Thermal magnetization of the spin-½ Ising ferromagnet in a tilted field on the comb at T = 2

The infinite comb has sites A and B in each cell (x). With a bare letter meaning cell 0, the bonds of type 1 are the translates of A–A(1); those of type 2 are the translates of A–B. Each site has Pauli matrices X, Y, Z, and H is the sum of −ZᵢZⱼ over bonds of type 1, −(1/4) ZᵢZⱼ over bonds of type 2 and −2 Xᵢ − Zᵢ over sites. Bound ⟨Z₁⟩, where spin 1 is on A, in any equilibrium state at temperature T = 2 that has all of H's symmetries.

Bounds are rounded outwards (lower ones down, upper ones up), unless marked "about". Gaps come from the printed numbers.

In equilibrium no local operator a can lower the free energy, which gives the energy–entropy balance ⟨a†[H,a]⟩/T ≥ ⟨a†a⟩ ln(⟨a†a⟩/⟨aa†⟩). The right side is convex, and so at least its tangent (1 + t)⟨a†a⟩ − c⟨aa†⟩ whenever c ≥ eᵗ.

Number the nearby sites 2 = A(1), 3 = A(−1), 4 = B, 5 = A(2), 6 = B(1). Then [H, X₁] = −2iY₁Z₂ − 2iY₁Z₃ − (1/2)iY₁Z₄ − 2iY₁ and [H, Z₁] = 4iY₁, and so on. Symmetry, with complex conjugation, reduces the averages needed below to m₁ = ⟨Z₁⟩, m₂ = ⟨X₁⟩, m₃ = ⟨X₁Z₂⟩, m₄ = ⟨Z₁Z₂⟩, m₅ = ⟨Z₁Z₄⟩, m₆ = ⟨Z₄⟩, m₇ = ⟨X₁Z₄⟩, m₈ = ⟨X₁X₂⟩, m₉ = ⟨Y₁Y₂⟩, m₁₀ = ⟨X₁Z₂Z₃⟩ and m₁₁ = ⟨X₁Z₂Z₄⟩. Each inequality is scaled to whole numbers.

For a lower bound:
a = 1 − X₂ − iY₂ + Z₂ has ⟨a†a⟩ = 4 − 4m₂, ⟨aa†⟩ = 4 + 4m₁ and ⟨a†[H,a]⟩ = −12 − 4m₁ + 12m₂ + 8m₃ + 8m₄ + m₅ − m₆ + m₇, and with t = −1/2, c = 5/8 gives −11 + m₁ + 16m₂ + 8m₃ + 8m₄ + m₅ − m₆ + m₇ ≥ 0.
The positive operator (1 − X₁X₃)(1 − Y₁Y₃) gives 1 − m₄ − m₈ − m₉ ≥ 0.
The positive operator (1 − X₃)(1 − X₁) gives 1 − 2m₂ + m₈ ≥ 0.
Stationarity, ⟨[H, Y₁Z₂]⟩ = 0, gives 4m₂ + 4m₃ − 8m₄ + 8m₉ + 4m₁₀ + m₁₁ = 0.
Stationarity, ⟨[H, Y₂]⟩ = 0, gives 8m₁ − 4m₂ − 8m₃ − m₇ = 0.
Added with weights 4, 16, 16, 2, 5, these make −12 + 44m₁ + 20m₂ + 4m₅ − 4m₆ − m₇ + 8m₁₀ + 2m₁₁ ≥ 0. As no m exceeds 1 in size, m₁ ≥ −27/44, about −0.614.

Imposing this for every a on k connected sites, at 12 equally spaced t up to ±2.75, with stationarity and positive density matrices on k + 1 sites, is a semidefinite program. Gaps are relative to a 14-site cluster's uncertified 0.66.
k | shapes of k sites | unknown averages | m₁ ≥ | m₁ ≤ | gap | time
1 | 2 | 13 | 0.049 | 0.784 | 111% | 0.1 s
2 | 2 | 46 | 0.510 | 0.713 | 31% | 0.3 s
3 | 2 | 244 | 0.603 | 0.688 | 13% | 10 s

At k = 3, the range is [−0.347, 0.788] without the balance inequalities, [0.590, 0.788] with only the negative t, [0.301, 0.689] with only the positive t, and [0.597, 0.707] with four t up to ±2.25. Leaving out stationarity gives [0.534, 0.734]. At other temperatures, with the t spaced to suit, it is [0.150, 0.167] at T = 8, [0.329, 0.387] at T = 4, [0.751, 0.785] at T = 1 and [0.781, 0.788] at T = 1/2.